Band bottom of a rectangular array of antidots with plane group p2mm

A particle in the infinite continuum has H = −∇²/(4π²) + V. The cell is spanned by perpendicular vectors of lengths 1 and 1.5. With centres in fractional coordinates, V = 5 in discs of radius 0.15 centred at (1/2, 0.3) and (1/2, 0.7); V = 10 in discs of radius 0.11 centred at (0, 1/4) and (0, 3/4); and V = 0 elsewhere. Bound its least energy E₀.

Bounds are rounded outwards (lower ones down, upper ones up), and each term in a sum's upper bound is rounded up. Percentage widths come from the printed numbers.

The discs fill f = 2×π×0.15²/1.5 ≈ 0.094248 and 2×π×0.11²/1.5 ≈ 0.050684 of the cell. So ⟨V⟩ ≈ 0.97808, its variance is σ² ≈ 6.468, and 0 ≤ E₀ ≤ 0.979. Wave vectors are listed in the reciprocal basis, so exp(2πi G·r) is periodic for integers G = (h, j), and |G|² = h² + (4/9)j². The ground state is periodic, and every wave but the constant has kinetic energy t = |G|² ≥ 4/9. Temple's bound fails, since 4/9 doesn't exceed ⟨V⟩. Capping all those t at 4/9 lowers H to 4/9 + V minus 4/9 times the projector on the constant. So E is a lower bound if 4/9 + V − E is positive, with harmonic mean at least 4/9. At E = 0.06 that mean is 1/(0.094248/(4/9 + 4.94) + 0.050684/(4/9 + 9.94) + 0.855068/(4/9 − 0.06)) ≈ 0.4451.

The Fourier coefficients are V(G) = Σ V f F S, where F = 2J₁(x)/x at x = 2π|G| × radius, and S is the mean of exp(−2πi G·r) over the centres. Let w sum |V(G)|² over a set of equivalent G, so that by Parseval the w total σ². Off the constant, H ≥ t, so by the Schur complement any E below 4/9 with Σ w/(t − E) ≤ ⟨V⟩ − E is a lower bound. Try E = −0.577, with F and w calculated from unrounded values:

G | count | t | x | F | S | w | w/(t + 0.577) ≤
(0, 1) | 2 | 4/9 | 0.63, 0.46 | 0.951, 0.974 | −0.309, 0 | 0.0384 | 0.0376
(1, 0) | 2 | 1 | 0.94, 0.69 | 0.893, 0.941 | −1, 1 | 0.00635 | 0.0041
(1, 1) | 4 | 13/9 | 1.13, 0.83 | 0.848, 0.916 | 0.309, 0 | 0.0610 | 0.0302
(0, 2) | 2 | 16/9 | 1.26, 0.92 | 0.815, 0.898 | −0.809, −1 | 1.1726 | 0.4980
(1, 2) | 4 | 25/9 | 1.57, 1.15 | 0.722, 0.843 | 0.809, −1 | 0.0926 | 0.0277
(2, 0) | 2 | 4 | 1.88, 1.38 | 0.617, 0.779 | 1, 1 | 0.9406 | 0.2056
(0, 3) | 2 | 4 | 1.88, 1.38 | 0.617, 0.779 | 0.809, 0 | 0.1106 | 0.0242
(2, 1) | 4 | 40/9 | 1.99, 1.46 | 0.581, 0.757 | −0.309, 0 | 0.0287 | 0.0058

The remaining 4.0172, or 62% of σ², has t ≥ 5 and adds at most 0.7204. The total, 1.5536, is under ⟨V⟩ − E ≥ 1.5550, so E₀ ≥ −0.577, which is worse than 0.06, and even than min V.

Now keep all waves below t = Λ, and write [g] for a function's matrix in them. Schur's bound subtracts ([V²] − [V]²)/(Λ − E) from [V]. Capping the kinetic energy at Λ replaces [V] by [1/(Λ + V − E)]⁻¹ − Λ + E, since a positive g is at least [1/g]⁻¹. Either way, E is a lower bound if t plus that matrix has no eigenvalue below E.

waves | Λ | Ritz (upper) | Schur | capped | width/(⟨V⟩ − E₀) | time
1 | 4/9 | 0.98 | −1.85 | 0.06 | 146% | 3 ms
9 | 16/9 | 0.54 | −1.80 | 0.19 | 55% | 3 ms
27 | 52/9 | 0.384 | 0.108 | 0.310 | 12% | 5 ms
65 | 136/9 | 0.351 | 0.328 | 0.334 | 2.7% | 8 ms
199 | 388/9 | 0.3474 | 0.3421 | 0.3427 | 0.74% | 44 ms
599 | 128 | 0.34598 | 0.34500 | 0.34504 | 0.15% | 0.6 s

So 0.34504 ≤ E₀ ≤ 0.34598. The table's percentages take ⟨V⟩ − E₀ as 0.6321. From 65 waves on, the width falls about as Λ^−1.4. The Ritz state has kinetic energy 0.24, and 1.1% and 0.49% of its weight in the two sets of discs, which fill 9.4% and 5.1%.

Second-order perturbation theory has Σw/t ≈ 0.0864 + 0.0064 + 0.0422 + 0.6596 + 0.0333 + 0.2352 + 0.0277 + 0.0065, plus at most 0.8035. Its energy, in [−0.923, −0.119], is provably too low.

At other strengths:

V scaled by | ⟨V⟩ | capped, one wave | E₀ from 199 waves
−1 | −0.978 | −9.580 | [−4.81, −4.69]
0.25 | 0.245 | 0.051 | [0.1728, 0.1738]
1 | 0.978 | 0.060 | [0.3427, 0.3474]
4 | 3.912 | 0.063 | [0.442, 0.458]